# Bounds from the two-particle reduced Hamiltonian: one C–C π bond and one C–S σ bond of thioketene with its C1–C2 bond stretched to 1.45 Å

Thioketene (C₂H₂S, SMILES C=C=S, with its heavy atoms numbered from the left), with its C1–C2 bond stretched from 1.29 to 1.45 Å. Bond lengths in Å: C2–S 1.56. We keep 4 electrons in 4 localized RHF/cc-pVDZ orbitals, and freeze the other 26. Filled in the mean field: 1 = σ(C2–S), 2 = π(C1–C2). Empty: 3 = π*(C1–C2), 4 = σ*(C2–S).

H = Σ h_pq E_pq + ½ Σ (pq|rs) (E_pq E_rs − δ_qr E_ps), where E_pq = a†_p↑ a_q↑ + a†_p↓ a_q↓. It is defined by these rounded integrals, in units of 10 millihartree, with h_pq = h_qp and (pq|rs) = (qp|rs) = (rs|pq). Any others are zero.
h11 = −234, h22 = −150, h33 = −133, h44 = −113, h14 = −20, h23 = 22
(11|11) = 71, (11|22) = 34, (11|33) = 41, (11|44) = 58, (22|22) = 44, (22|33) = 43, (22|44) = 31, (33|33) = 46, (33|44) = 37, (44|44) = 53
(12|12) = 2, (13|13) = 3, (14|14) = 12, (23|23) = 13, (24|24) = 1, (34|34) = 2
(11|14) = 7, (11|23) = −13, (22|14) = 7, (22|23) = 1, (33|14) = 8, (33|23) = −3, (44|14) = 4, (44|23) = −11
(12|13) = −2, (12|24) = 1, (12|34) = −2, (13|24) = −1, (13|34) = 2, (14|23) = −4, (24|34) = −1

Proved bounds are rounded outwards, and the gaps between them come from the printed numbers. Means, estimates and other approximate numbers below are rounded one at a time, so a list of them can miss its exact total in the last digit, and one that shows as zero may just be small. The bounds and gains that are used to compare choices come from unrounded coefficients, so a proof with rounded ones can differ from them. Choices that are combined are tuned again together, so their gains do not simply add.

The aim is to bound the lowest energy E of 4 electrons from below, with a proof that diagonalizes only a two-particle matrix.

## A trial state

H is small enough to diagonalize numerically, so we use the ground state and its energy to choose a short trial state, allowing up to nine configurations and 36 determinants in all. For an upper bound, mix these configurations, where |2200⟩ means a†_1↑ a†_1↓ a†_2↑ a†_2↓ acting on the vacuum, and so on:
φ1 = |2200⟩
φ2 = |2020⟩
φ3 = |0202⟩
φ4 = |↑↑↓↓⟩ − 2|↑↓↑↓⟩ + |↑↓↓↑⟩ + |↓↑↑↓⟩ − 2|↓↑↓↑⟩ + |↓↓↑↑⟩
The determinant |2200⟩ has the energy −2·234 − 2·150 + 71 + 44 + 4·34 − 2·2 = −521. By the Slater–Condon rules, the lower triangle of ⟨φi|H + 521|φj⟩ is
φ1: 0
φ2: 13, 62
φ3: 12, 0, 214
φ4: −24, −12, −12, 1746
Take ψ = 100 φ1 − 20 φ2 − 5 φ3 + φ4. Then ⟨ψ|H + 521|ψ⟩ = −36304 and ⟨ψ|ψ⟩ = 10437, so E ≤ −521 − 36304/10437 ≤ −524.47.

## Putting every pair in the lowest pair state

Each of N particles belongs to N − 1 pairs, so H is the sum over all pairs of M/(N − 1), where M = h(1) + h(2) + (N − 1) v(1, 2) is Coleman's reduced Hamiltonian for two particles, and v is the repulsion. If M's lowest eigenvalue is m, then M − m is a sum of projectors on pair states, each of which contributes the square of an operator that removes a pair. There are N(N − 1)/2 pairs, so E ≥ N m/2.

Write s12 for the singlet pair state of orbitals 1 and 2, t12 for their triplets, and so on. The diagonal of M is 2 h_pp + (N − 1)(pp|pp) for s_pp, and h_pp + h_qq + (N − 1)((pp|qq) ± (pq|pq)) for s_pq and t_pq. All eigenvalues below include the off-diagonal elements too, and were bounded in exact arithmetic.

With N = 4 electrons, the diagonal is
s11 −255, s12 −276, s13 −235, s14 −137, s22 −168, s23 −115, s24 −167, s33 −128, s34 −129, s44 −67
t12 −288, t13 −253, t14 −209, t23 −193, t24 −173, t34 −141
Its lowest singlet and triplet eigenvalues are at least −287.07 and −291.88, so E ≥ −2·291.88 = −583.76.

The same can be done with the 4 holes. The completely filled state has the energy −136. Holes repel each other as electrons do, and their one-particle matrix is minus the Fock matrix of that state, h′_pq = −h_pq − Σ_r (2 (pq|rr) − (pr|rq)):
h′11 = −86, h′22 = −94, h′33 = −137, h′44 = −177, h′14 = −18, h′23 = 25

With N = 4 holes, the diagonal is
s11 41, s12 −72, s13 −91, s14 −53, s22 −56, s23 −63, s24 −175, s33 −136, s34 −197, s44 −195
t12 −84, t13 −109, t14 −125, t23 −141, t24 −181, t34 −209
Its lowest singlet and triplet eigenvalues are at least −202.71 and −210.52, so E ≥ −136 − 2·210.52 = −557.04.

Holes do better, so go on with holes. The bound is still about 32.6 below the upper bound.

## Limits on how the pairs can be distributed

From now on let s12 and t12 also stand for the mean numbers of hole pairs in those states, and n1 for the mean number of holes in orbital 1. Counting pairs gives 3 n1 = 2 s11 + Σ_q (s1q + t1q), over q ≠ 1. The bound lets all 6 pairs sit in one state, which fermions can't do. None of these quantities can be negative:
- 3 − Σ s, summed over all singlet states, which is half the excess of the total spin squared over its least value.
- 1 − n_p + s_pp, 2 − n_p − n_q + 2 s_pq and 6 − 3 n_p − 3 n_q + 2 t_pq, from squaring the operators that add a pair of holes (the D condition).
- n_p − 2 s_pp, n_p + s_pq − t_pq and 3 n_p − 3 s_pq − t_pq, from squaring the operators that flip a spin in p, or move a particle from p to q without or with a spin matrix (the G condition).
Subtracting any positive multiples of them from H only lowers it, and changes only the diagonal of M and a constant. Subtracting x s_pq or x t_pq lowers that element by 3x, and subtracting x n_p lowers each element by x for each of its particles in p.

Optimizing all 45 quantities together shows that they could raise the bound to about −534.73 (computed, not proved), and we look for a short proof that comes close to that. We add a few quantities at a time, and stop when the rest would close little of the gap to the upper bound.

## Round 1

The bound so far would be reached by about these numbers of pairs, after sharing out any under 0.1 among the rest:
t24 = 0.17, t34 = 5.83
They imply n ≈ (0.00, 0.06, 1.94, 2.00), against (0.01, 0.08, 1.92, 1.99) in ψ. By itself a quantity can help only if it is negative for these numbers, and it can be used most heavily if it is nearly zero in ψ. Each table has a selection of the quantities not yet subtracted. Of those that are clearly negative, it has up to seven that are most negative compared with their effect on M, and any with Σ s. Of those that are clearly positive, it has the one that is smallest in ψ. The last column is what each quantity would add alone, with the best multiples (computed, not proved).

| quantity | for these numbers | in ψ | gain |
| --- | --- | --- | --- |
| 3 − Σ s | 3.00 | 0.00 | 0.0 |
| 1 − n3 + s33 | −0.94 | 0.04 | 8.5 |
| 1 − n4 + s44 | −1.00 | 0.00 | 4.5 |
| 2 − n2 − n4 + 2 s24 | −0.06 | 0.00 | 0.2 |
| n2 + s24 − t24 | −0.11 | 0.00 | 0.4 |
| 2 − n3 − n4 + 2 s34 | −1.94 | 0.00 | 2.7 |
| n3 + s34 − t34 | −3.89 | 0.01 | 5.5 |
| n4 + s34 − t34 | −3.83 | 0.08 | 5.3 |

Optimizing these together, and leaving out those that add little, leads us to subtract
4.4(3 − Σ s) + 19.4(1 − n3 + s33) + 2(2 − n2 − n4 + 2 s24) + 3.4(n3 + s34 − t34)

This leaves the constant 36.6 to pay, and the diagonal of M becomes
s11 54.2, s12 −56.8, s13 −61.8, s14 −37.8, s22 −38.8, s23 −31.8, s24 −169.8, s33 −149, s34 −176, s44 −177.8
t12 −82, t13 −93, t14 −123, t23 −123, t24 −177, t34 −180.8
Its lowest singlet and triplet eigenvalues are at least −184.97 and −184.96, so E ≥ −136 − 2·184.97 − 36.6 = −542.54.

## Round 2

The bound so far would be reached by about these numbers of pairs, after sharing out any under 0.1 among the rest:
s24 = 0.47, s34 = 1.02, s44 = 1.47, t24 = 0.94, t34 = 2.1
They imply n ≈ (0.00, 0.47, 1.04, 2.49).

| quantity | for these numbers | in ψ | gain |
| --- | --- | --- | --- |
| n4 − 2 s44 | −0.45 | 0.00 | 1.1 |
| 2 − n1 − n4 + 2 s14 | −0.49 | 0.00 | 4.8 |
| 6 − 3 n1 − 3 n4 + 2 t14 | −1.47 | 0.00 | 5.3 |
| 6 − 3 n2 − 3 n3 + 2 t23 | 1.47 | 0.00 | 0.0 |
| 6 − 3 n2 − 3 n4 + 2 t24 | −1.00 | 0.02 | 2.1 |
| 3 n2 − 3 s24 − t24 | −0.94 | 0.00 | 5.5 |
| 6 − 3 n3 − 3 n4 + 2 t34 | −0.39 | 0.00 | 1.6 |
| 3 n3 − 3 s34 − t34 | −2.04 | 0.01 | 7.3 |

Optimizing these together with the ones subtracted earlier, and leaving out those that add little, leads us to subtract, in all,
2.1(6 − 3 n1 − 3 n4 + 2 t14) + 5.8(n3 + s34 − t34) + 4.5(3 n3 − 3 s34 − t34)

This leaves the constant 12.6 to pay, and the diagonal of M becomes
s11 53.6, s12 −65.7, s13 −104, s14 −40.4, s22 −56, s23 −82.3, s24 −168.7, s33 −174.6, s34 −186.9, s44 −182.4
t12 −77.7, t13 −122, t14 −125, t23 −160.3, t24 −174.7, t34 −191.1
Its lowest singlet and triplet eigenvalues are at least −193.13 and −193.23, so E ≥ −136 − 2·193.23 − 12.6 = −535.06.

## Where the slack is

As we saw, all the quantities together give about −534.73. They only change the diagonal of M. The full D, Q and G conditions, whose squares also mix different orbitals, would give about −524.70 with the same limit on the spin (both computed, not proved).

The lower bound is at most 10.59 below the upper bound. Evaluating each nonnegative part in ψ shows where that slack lies.

| part | slack |
| --- | --- |
| 2.1(6 − 3 n1 − 3 n4 + 2 t14) | 0.00 |
| 5.8(n3 + s34 − t34) | 0.04 |
| 4.5(3 n3 − 3 s34 − t34) | 0.07 |
| the pairs above the lowest eigenvalue of M | 10.48 |

## Result

So −535.06 ≤ E ≤ −524.47 is proved for this Hamiltonian. The window is 10.59 wide (about 106 millihartree). Diagonalizing in floating point gives E ≈ −524.57, which isn't part of the proof.

# The same method for 4 electrons in 4 orbitals of thioketene with its C1–C2 bond stretched to 1.95 Å

Thioketene (C₂H₂S, SMILES C=C=S, with its heavy atoms numbered from the left), with its C1–C2 bond stretched from 1.29 to 1.95 Å. Bond lengths in Å: C2–S 1.56. We keep 4 electrons in 4 localized RHF/cc-pVDZ orbitals, and freeze the other 26. Filled in the mean field: 1 = σ(C2–S), 2 = π(C1–C2). Empty: 3 = π*(C1–C2–S), 4 = σ*(C2–S).

H = Σ h_pq E_pq + ½ Σ (pq|rs) (E_pq E_rs − δ_qr E_ps), where E_pq = a†_p↑ a_q↑ + a†_p↓ a_q↓. It is defined by these rounded integrals, in units of 10 millihartree, with h_pq = h_qp and (pq|rs) = (qp|rs) = (rs|pq). Any others are zero.
h11 = −217, h22 = −121, h33 = −130, h44 = −100, h14 = −14, h23 = 12
(11|11) = 71, (11|22) = 25, (11|33) = 43, (11|44) = 58, (22|22) = 43, (22|33) = 32, (22|44) = 23, (33|33) = 43, (33|44) = 40, (44|44) = 53
(12|12) = 1, (13|13) = 2, (14|14) = 12, (23|23) = 9, (34|34) = 3
(11|14) = 6, (11|23) = −10, (22|14) = 4, (22|23) = 7, (33|14) = 7, (33|23) = −6, (44|14) = 4, (44|23) = −9
(12|13) = −1, (12|34) = −1, (13|24) = −1, (13|34) = 2, (14|23) = −2, (24|34) = −1

The aim is to bound the lowest energy E of 4 electrons from below, with a proof that diagonalizes only a two-particle matrix.

## A trial state

H is small enough to diagonalize numerically, so we use the ground state and its energy to choose a short trial state, allowing up to nine configurations and 36 determinants in all. For an upper bound, mix these configurations, where |2↑↓0⟩ means a†_1↑ a†_1↓ a†_2↑ a†_3↓ acting on the vacuum, and so on:
φ1 = |2200⟩
φ2 = |2020⟩
φ3 = |0202⟩
φ4 = |2↑↓0⟩ − |2↓↑0⟩
The determinant |2200⟩ has the energy −2·217 − 2·121 + 71 + 43 + 4·25 − 2·1 = −464. By the Slater–Condon rules, the lower triangle of ⟨φi|H + 464|φj⟩ is
φ1: 0
φ2: 9, 52
φ3: 12, 0, 210
φ4: 0, −26, 0, 48
Take ψ = 20 φ1 − 4 φ2 − φ3 − 2 φ4. Then ⟨ψ|H + 464|ψ⟩ = −1102 and ⟨ψ|ψ⟩ = 425, so E ≤ −464 − 1102/425 ≤ −466.59.

## Putting every pair in the lowest pair state

All eigenvalues below include the off-diagonal elements too, and were bounded in exact arithmetic.

With N = 4 electrons, the diagonal is
s11 −221, s12 −260, s13 −212, s14 −107, s22 −113, s23 −128, s24 −152, s33 −131, s34 −101, s44 −41
t12 −266, t13 −224, t14 −179, t23 −182, t24 −152, t34 −119
Its lowest singlet and triplet eigenvalues are at least −268.24 and −270.93, so E ≥ −2·270.93 = −541.86.

The same can be done with the 4 holes. The completely filled state has the energy −96. Holes repel each other as electrons do, and their one-particle matrix is minus the Fock matrix of that state, h′_pq = −h_pq − Σ_r (2 (pq|rr) − (pr|rq)):
h′11 = −91, h′22 = −72, h′33 = −129, h′44 = −180, h′14 = −16, h′23 = 23

With N = 4 holes, the diagonal is
s11 31, s12 −85, s13 −85, s14 −61, s22 −15, s23 −78, s24 −183, s33 −129, s34 −180, s44 −201
t12 −91, t13 −97, t14 −133, t23 −132, t24 −183, t34 −198
Its lowest singlet and triplet eigenvalues are at least −207.78 and −198.19, so E ≥ −96 − 2·207.78 = −511.56.

Holes do better, so go on with holes. The bound is still about 45.0 below the upper bound.

## Limits on how the pairs can be distributed

From now on let s12 and t12 also stand for the mean numbers of hole pairs in those states, and n1 for the mean number of holes in orbital 1. Counting pairs gives 3 n1 = 2 s11 + Σ_q (s1q + t1q), over q ≠ 1. None of these quantities can be negative:
- 3 − Σ s, summed over all singlet states, which is half the excess of the total spin squared over its least value.
- 1 − n_p + s_pp, 2 − n_p − n_q + 2 s_pq and 6 − 3 n_p − 3 n_q + 2 t_pq, from squaring the operators that add a pair of holes (the D condition).
- n_p − 2 s_pp, n_p + s_pq − t_pq and 3 n_p − 3 s_pq − t_pq, from squaring the operators that flip a spin in p, or move a particle from p to q without or with a spin matrix (the G condition).
Subtracting x s_pq or x t_pq lowers that element by 3x, and subtracting x n_p lowers each element by x for each of its particles in p.

Optimizing all 45 quantities together shows that they could raise the bound to about −474.94 (computed, not proved), and we look for a short proof that comes close to that.

## Round 1

The bound so far would be reached by about these numbers of pairs, after sharing out any under 0.1 among the rest:
s11 = 0.13, s44 = 5.87
They imply n ≈ (0.09, 0.00, 0.00, 3.91), against (0.00, 0.09, 1.91, 2.00) in ψ. That puts more than two holes in orbital 4. The last column is what each quantity would add alone, with the best multiples (computed, not proved).

| quantity | for these numbers | in ψ | gain |
| --- | --- | --- | --- |
| 3 − Σ s | −3.00 | 0.00 | 9.6 |
| n4 − 2 s44 | −7.83 | 0.00 | 15.2 |
| n1 + s13 − t13 | 0.09 | 0.00 | 0.0 |
| 2 − n1 − n4 + 2 s14 | −2.00 | 0.00 | 19.2 |
| 6 − 3 n1 − 3 n4 + 2 t14 | −6.00 | 0.00 | 19.2 |
| 2 − n2 − n4 + 2 s24 | −1.91 | 0.00 | 6.9 |
| 6 − 3 n2 − 3 n4 + 2 t24 | −5.74 | 0.01 | 18.8 |
| 6 − 3 n3 − 3 n4 + 2 t34 | −5.74 | 0.00 | 9.4 |

Optimizing these together, and leaving out those that add little, leads us to subtract
3.5(6 − 3 n1 − 3 n4 + 2 t14)

This leaves the constant 21 to pay, and the diagonal of M becomes
s11 52, s12 −74.5, s13 −74.5, s14 −40, s22 −15, s23 −78, s24 −172.5, s33 −129, s34 −169.5, s44 −180
t12 −80.5, t13 −86.5, t14 −133, t23 −132, t24 −172.5, t34 −187.5
Its lowest singlet and triplet eigenvalues are at least −187.17 and −187.69, so E ≥ −96 − 2·187.69 − 21 = −492.38.

## Round 2

The bound so far would be reached by about these numbers of pairs, after sharing out any under 0.1 among the rest:
t34 = 6
They imply n ≈ (0.00, 0.00, 2.00, 2.00).

| quantity | for these numbers | in ψ | gain |
| --- | --- | --- | --- |
| 3 − Σ s | 3.00 | 0.00 | 0.0 |
| 1 − n3 + s33 | −1.00 | 0.04 | 11.4 |
| 1 − n4 + s44 | −1.00 | 0.00 | 12.6 |
| 2 − n3 − n4 + 2 s34 | −2.00 | 0.00 | 4.3 |
| n3 + s34 − t34 | −4.00 | 0.00 | 8.2 |
| n4 + s34 − t34 | −4.00 | 0.09 | 7.6 |

Optimizing these together with the ones subtracted earlier, and leaving out those that add little, leads us to subtract, in all,
8.7(1 − n4 + s44) + 12.6(6 − 3 n1 − 3 n4 + 2 t14) + 2(n3 + s34 − t34)

This leaves the constant 84.3 to pay, and the diagonal of M becomes
s11 106.6, s12 −47.2, s13 −49.2, s14 23.3, s22 −15, s23 −80, s24 −136.5, s33 −133, s34 −141.5, s44 −134.1
t12 −53.2, t13 −61.2, t14 −124.3, t23 −134, t24 −136.5, t34 −147.5
Its lowest singlet and triplet eigenvalues are at least −147.79 and −147.74, so E ≥ −96 − 2·147.79 − 84.3 = −475.88.

## Where the slack is

As we saw, all the quantities together give about −474.94. They only change the diagonal of M. The full D, Q and G conditions, whose squares also mix different orbitals, would give about −466.92 with the same limit on the spin (both computed, not proved).

The lower bound is at most 9.29 below the upper bound.

| part | slack |
| --- | --- |
| 8.7(1 − n4 + s44) | 0.02 |
| 12.6(6 − 3 n1 − 3 n4 + 2 t14) | 0.00 |
| 2(n3 + s34 − t34) | 0.01 |
| the pairs above the lowest eigenvalue of M | 9.26 |

## Result

So −475.88 ≤ E ≤ −466.59 is proved for this Hamiltonian. The window is 9.29 wide (about 93 millihartree). Diagonalizing in floating point gives E ≈ −466.80, which isn't part of the proof.

# The same method for 4 electrons in 4 orbitals of thioketene with its C1–C2 bond stretched to 2.70 Å

Thioketene (C₂H₂S, SMILES C=C=S, with its heavy atoms numbered from the left), with its C1–C2 bond stretched from 1.29 to 2.70 Å. Bond lengths in Å: C2–S 1.56. We keep 4 electrons in 4 localized RHF/cc-pVDZ orbitals, and freeze the other 26. Filled in the mean field: 1 = σ(C2–S), 2 = p(C1). Empty: 3 = π*(C2–S), 4 = σ*(C2–S).

H = Σ h_pq E_pq + ½ Σ (pq|rs) (E_pq E_rs − δ_qr E_ps), where E_pq = a†_p↑ a_q↑ + a†_p↓ a_q↓. It is defined by these rounded integrals, in units of 10 millihartree, with h_pq = h_qp and (pq|rs) = (qp|rs) = (rs|pq). Any others are zero.
h11 = −201, h22 = −112, h33 = −117, h44 = −86, h14 = −9, h23 = −1
(11|11) = 72, (11|22) = 15, (11|33) = 47, (11|44) = 58, (22|22) = 52, (22|33) = 18, (22|44) = 15, (33|33) = 49, (33|44) = 45, (44|44) = 53
(13|13) = 2, (14|14) = 12, (23|23) = 1, (34|34) = 3
(11|14) = 6, (11|23) = 2, (22|14) = 2, (22|23) = −3, (33|14) = 8, (33|23) = 2, (44|14) = 5, (44|23) = 2
(13|34) = 2

The aim is to bound the lowest energy E of 4 electrons from below, with a proof that diagonalizes only a two-particle matrix.

## A trial state

H is small enough to diagonalize numerically, so we use the ground state and its energy to choose a short trial state, allowing up to nine configurations and 36 determinants in all. For an upper bound, mix these configurations, where |2200⟩ means a†_1↑ a†_1↓ a†_2↑ a†_2↓ acting on the vacuum, and so on:
φ1 = |2200⟩
φ2 = |0202⟩
The determinant |2200⟩ has the energy −2·201 − 2·112 + 72 + 52 + 4·15 = −442. By the Slater–Condon rules, the lower triangle of ⟨φi|H + 442|φj⟩ is
φ1: 0
φ2: 12, 211
Take ψ = 20 φ1 − φ2. Then ⟨ψ|H + 442|ψ⟩ = −269 and ⟨ψ|ψ⟩ = 401, so E ≤ −442 − 269/401 ≤ −442.67.

## Putting every pair in the lowest pair state

All eigenvalues below include the off-diagonal elements too, and were bounded in exact arithmetic.

With N = 4 electrons, the diagonal is
s11 −186, s12 −268, s13 −171, s14 −77, s22 −68, s23 −172, s24 −153, s33 −87, s34 −59, s44 −13
t12 −268, t13 −183, t14 −149, t23 −178, t24 −153, t34 −77
Its lowest singlet and triplet eigenvalues are at least −268.34 and −268.38, so E ≥ −2·268.38 = −536.76.

The same can be done with the 4 holes. The completely filled state has the energy −50. Holes repel each other as electrons do, and their one-particle matrix is minus the Fock matrix of that state, h′_pq = −h_pq − Σ_r (2 (pq|rr) − (pr|rq)):
h′11 = −97, h′22 = −35, h′33 = −146, h′44 = −188, h′14 = −20, h′23 = −6

With N = 4 holes, the diagonal is
s11 22, s12 −87, s13 −96, s14 −75, s22 86, s23 −124, s24 −178, s33 −145, s34 −190, s44 −217
t12 −87, t13 −108, t14 −147, t23 −130, t24 −178, t34 −208
Its lowest singlet and triplet eigenvalues are at least −223.51 and −208.04, so E ≥ −50 − 2·223.51 = −497.02.

Holes do better, so go on with holes. The bound is still about 54.4 below the upper bound.

## Limits on how the pairs can be distributed

From now on let s12 and t12 also stand for the mean numbers of hole pairs in those states, and n1 for the mean number of holes in orbital 1. Counting pairs gives 3 n1 = 2 s11 + Σ_q (s1q + t1q), over q ≠ 1. None of these quantities can be negative:
- 3 − Σ s, summed over all singlet states, which is half the excess of the total spin squared over its least value.
- 1 − n_p + s_pp, 2 − n_p − n_q + 2 s_pq and 6 − 3 n_p − 3 n_q + 2 t_pq, from squaring the operators that add a pair of holes (the D condition).
- n_p − 2 s_pp, n_p + s_pq − t_pq and 3 n_p − 3 s_pq − t_pq, from squaring the operators that flip a spin in p, or move a particle from p to q without or with a spin matrix (the G condition).
Subtracting x s_pq or x t_pq lowers that element by 3x, and subtracting x n_p lowers each element by x for each of its particles in p.

Optimizing all 45 quantities together shows that they could raise the bound to about −449.80 (computed, not proved), and we look for a short proof that comes close to that.

## Round 1

The bound so far would be reached by about these numbers of pairs, after sharing out any under 0.1 among the rest:
s11 = 0.12, s44 = 5.88
They imply n ≈ (0.08, 0.00, 0.00, 3.92), against (0.00, 0.00, 2.00, 2.00) in ψ. That puts more than two holes in orbital 4. The last column is what each quantity would add alone, with the best multiples (computed, not proved).

| quantity | for these numbers | in ψ | gain |
| --- | --- | --- | --- |
| 3 − Σ s | −3.00 | 0.00 | 15.5 |
| 1 − n3 + s33 | 1.00 | 0.00 | 0.0 |
| n4 − 2 s44 | −7.84 | 0.00 | 24.6 |
| 2 − n1 − n4 + 2 s14 | −2.00 | 0.00 | 30.9 |
| 6 − 3 n1 − 3 n4 + 2 t14 | −6.00 | 0.00 | 30.9 |
| 2 − n2 − n4 + 2 s24 | −1.92 | 0.00 | 13.8 |
| 6 − 3 n2 − 3 n4 + 2 t24 | −5.76 | 0.01 | 30.9 |
| 6 − 3 n3 − 3 n4 + 2 t34 | −5.76 | 0.00 | 15.1 |

Optimizing these together, and leaving out those that add little, leads us to subtract
10.3(1 − n3 + s33) + 11.1(6 − 3 n1 − 3 n4 + 2 t14)

This leaves the constant 76.9 to pay, and the diagonal of M becomes
s11 88.6, s12 −53.7, s13 −52.4, s14 −8.4, s22 86, s23 −113.7, s24 −144.7, s33 −155.3, s34 −146.4, s44 −150.4
t12 −53.7, t13 −64.4, t14 −147, t23 −119.7, t24 −144.7, t34 −164.4
Its lowest singlet and triplet eigenvalues are at least −164.4 and −164.44, so E ≥ −50 − 2·164.44 − 76.9 = −455.78.

## Round 2

The bound so far would be reached by about these numbers of pairs, after sharing out any under 0.1 among the rest:
s33 = 1, s44 = 0.98, t34 = 4.02
They imply n ≈ (0.00, 0.00, 2.01, 1.99).

| quantity | for these numbers | in ψ | gain |
| --- | --- | --- | --- |
| 3 − Σ s | 1.02 | 0.00 | 0.0 |
| 2 − n3 − n4 + 2 s34 | −2.00 | 0.00 | 5.7 |
| n3 + s34 − t34 | −2.01 | 0.00 | 5.7 |
| n4 + s34 − t34 | −2.03 | 0.00 | 5.7 |

Optimizing these together with the ones subtracted earlier, and leaving out those that add little, leads us to subtract, in all,
4.7(1 − n3 + s33) + 13(6 − 3 n1 − 3 n4 + 2 t14) + 2.8(n4 + s34 − t34)

This leaves the constant 82.7 to pay, and the diagonal of M becomes
s11 100, s12 −48, s13 −52.3, s14 0.2, s22 86, s23 −119.3, s24 −141.8, s33 −149.7, s34 −157.5, s44 −144.6
t12 −48, t13 −64.3, t14 −149.8, t23 −125.3, t24 −141.8, t34 −158.7
Its lowest singlet and triplet eigenvalues are at least −158.65 and −158.75, so E ≥ −50 − 2·158.75 − 82.7 = −450.2.

## Where the slack is

As we saw, all the quantities together give about −449.80. They only change the diagonal of M. The full D, Q and G conditions, whose squares also mix different orbitals, would give about −442.73 with the same limit on the spin (both computed, not proved).

The lower bound is at most 7.53 below the upper bound.

| part | slack |
| --- | --- |
| 4.7(1 − n3 + s33) | 0.00 |
| 13(6 − 3 n1 − 3 n4 + 2 t14) | 0.00 |
| 2.8(n4 + s34 − t34) | 0.00 |
| the pairs above the lowest eigenvalue of M | 7.53 |

## Result

So −450.20 ≤ E ≤ −442.67 is proved for this Hamiltonian. The window is 7.53 wide (about 75 millihartree). Diagonalizing in floating point gives E ≈ −442.73, which isn't part of the proof.